Building a superpotential for a Green–Sellin–Zachor potential, one function at a time

In the continuum in three dimensions, H = −½∇² + V(r) in atomic units, with V(r) = −(1 + 12/(1 + 0.5(e^(2r) − 1)))/r. Bound the lowest level E with ℓ = 0 and with ℓ = 1 by factorizing H. Errors are relative to the binding energy.

Bounds are rounded outwards (lower ones down, upper ones up). Errors come from the printed numbers, unless stated otherwise.

For ℓ = 0 and any φ(r), let A = d/dr − 1/r + φ. On reduced radial functions H = ½A†A + L, where L = V + ½(φ′ + 2φ/r − φ²), so E ≥ inf L (Barta), as A†A ≥ 0. If the solution of Au = 0 has a finite norm and energy, it gives the upper bound ⟨L⟩. Maximizing inf L is a convex problem. Of 27 candidate terms, each step adds the one that does best and can be rounded and proved in interval arithmetic, with near ties going to the shorter formula. A few of the others, picked by rank, are compared with it, using unrounded and uncertified optima. The tables give each step's bounds, L at a few radii, and the time to round and prove the lower bound. Errors are measured from the middle of the node count's interval.

1. Alone, 1/(0.5 + r) leaves an error of 16%. Using a constant instead would make it about the same, and using e^(−2r) instead would make it 1.1 times as large. With φ = 7.5/(0.5 + r), L = −1/r + 7.5/(r(0.5 + r)) − 31.875/(0.5 + r)² − 12/(r(0.5 + 0.5e^(2r))) ≥ −83.9, tightest at r ≈ 0.072. Here u = r (0.5 + r)^(−15/2).
2. Adding r e^(−2r) removes 97% of the error. That gain would be 98% as large with r/(0.25 + r²), 92% with e^(−5r) and under 1% with 1/r. With φ = 6.5/(0.5 + r) + 26r e^(−2r), L = −1/r + 6.5/(r(0.5 + r)) − 24.375/(0.5 + r)² − 12/(r(0.5 + 0.5e^(2r))) + 39e^(−2r) − 26r e^(−2r) − 169r e^(−2r)/(0.5 + r) − 338r²e^(−4r) ≥ −72.96, tightest at r ≈ 0.11. Here u = r (0.5 + r)^(−13/2) exp(6.5e^(−2r) + 13r e^(−2r)).
3. Adding a constant removes 98% of the error. That gain would be 82% as large with r e^(−25r²), 62% with r e^(−5r) and 13% with 1/r. With φ = 10/(21(0.5 + r)) + 1.83r e^(−2r) + 12.0481, L = 11.0481/r − 72.578356805 + 10/(21r(0.5 + r)) − 120481/(21000(0.5 + r)) − 155/(441(0.5 + r)²) − 12/(r(0.5 + 0.5e^(2r))) + 2.745e^(−2r) − 23.878023r e^(−2r) − 61r e^(−2r)/(70(0.5 + r)) − 1.67445r²e^(−4r) ≥ −72.5784, tightest at r ≈ 0.13 and ∞.
4. Adding r/√(0.04 + r²) removes 66% of the error. That gain would be 83% as large with r e^(−25r²). With φ = 0.445/(0.5 + r) + 2.06r e^(−2r) + 12.11 − 0.0629r/√(0.04 + r²), φ′ = −1.78/(1 + 2r)² + 2.06(1 − 2r)e^(−2r) − 0.3145/(1 + 25r²)^(3/2) and L ≥ −72.5728, tightest at r ≈ 0.079 and 0.18.
5. Adding r e^(−400r²) removes 34% of the error. That gain would be 56% as large with r/√(0.0004 + r²). With φ = 0.44/(0.5 + r) + 2.1r e^(−2r) + 12.12 − 0.0741r/√(0.04 + r²) − 0.01r e^(−400r²), φ′ = −1.76/(1 + 2r)² + 2.1(1 − 2r)e^(−2r) − 0.3705/(1 + 25r²)^(3/2) + (8r² − 0.01)e^(−400r²) and L ≥ −72.5718, tightest at r ≈ 0.036, 0.083 and 0.20.

A validated node count gives −72.5698836 < E < −72.5698835.
step | lower | error | upper | error | L(0.01) | L(0.051) | L(0.1) | L(0.18) | L(0.4) | time
1 | −83.9 | 16% | −70.9 | 2.3% | 60.0 | −81.0 | −81.6 | −68.0 | −39.6 | 20 ms
2 | −72.96 | 0.54% | −72.555 | 0.021% | −72.51 | −72.71 | −72.94 | −72.56 | −64.96 | 40 ms
3 | −72.5784 | 0.012% | −72.5698736 | 0.000014% | −72.5591 | −72.5750 | −72.5767 | −72.5722 | −72.332 | 0.1 s
4 | −72.5728 | 0.0040% | −72.5698812 | 3.2×10⁻⁶% | −72.5579 | −72.5712 | −72.5724 | −72.5728 | −72.445 | 0.2 s
5 | −72.5718 | 0.0026% | −72.5698816 | 2.7×10⁻⁶% | −72.5672 | −72.5715 | −72.5715 | −72.5713 | −72.459 | 0.2 s

Refitting without one term multiplies the final unrounded error by 130 (1/(0.5 + r)), 27 (r e^(−2r)), 98 (a constant), 3.8 (r/√(0.04 + r²)) and 1.6 (r e^(−400r²)).

For ℓ = 1, L = V + ½(φ′ + 4φ/r − φ²).

1. Alone, 1/(1 + r) leaves an error of 24%. Using e^(−r) instead would make it 1.3 times as large, and using 1/√r instead would make it 2.8 times as large. With φ = 8/(1 + r), L = −1/r + 16/(r(1 + r)) − 36/(1 + r)² − 12/(r(0.5 + 0.5e^(2r))) ≥ −12.1, tightest at r ≈ 0.26. Here u = r² (1 + r)⁻⁸.
2. Adding r e^(−r) removes 97% of the error. That gain would be 99.8% as large with r/(1 + r²). With φ = 6.503/(1 + r) + 6.12r e^(−r), L = −1/r + 13.006/(r(1 + r)) − 24.3960045/(1 + r)² + 15.3e^(−r) − 3.06r e^(−r) − 39.79836r e^(−r)/(1 + r) − 12/(r(0.5 + 0.5e^(2r))) − 18.7272r²e^(−2r) ≥ −9.857, tightest at r ≈ 0.39. Here u = r² (1 + r)^(−6.503) exp(6.12e^(−r) + 6.12r e^(−r)).
3. Adding a constant removes 84% of the error. That gain would be 75% as large with r e^(−4r²). With φ = 3.8/(1 + r) + 3.24r e^(−r) + 2.732, L = 4.464/r − 3.731912 + 7.6/(r(1 + r)) − 10.3816/(1 + r) − 9.12/(1 + r)² + 8.1e^(−r) − 10.47168r e^(−r) − 12.312r e^(−r)/(1 + r) − 12/(r(0.5 + 0.5e^(2r))) − 5.2488r²e^(−2r) ≥ −9.792, tightest at r ≈ 0.21 and 0.58.

A validated node count gives −9.7793644 < E < −9.7793643.
step | lower | error | upper | error | L(0.08) | L(0.22) | L(0.37) | L(0.58) | L(1) | time
1 | −12.1 | 24% | −9.24 | 5.5% | 3.80 | −11.86 | −11.27 | −8.56 | −4.86 | 20 ms
2 | −9.857 | 0.79% | −9.7749 | 0.046% | −9.835 | −9.819 | −9.856 | −9.762 | −8.809 | 50 ms
3 | −9.792 | 0.13% | −9.779284 | 0.00082% | −9.593 | −9.791 | −9.783 | −9.791 | −9.647 | 70 ms

At step 3 the dual optimum (uncertified), the lowest-energy distribution that these terms can't rule out, puts probabilities 0.47 and 0.53 at r ≈ 0.212 and 0.571. Its ⟨r⟩ ≈ 0.402 and ⟨V⟩ ≈ −29.6 compare with the true 0.400 and −29.7.

These factorizations alone put the excitation energy between 62.777 and 62.793.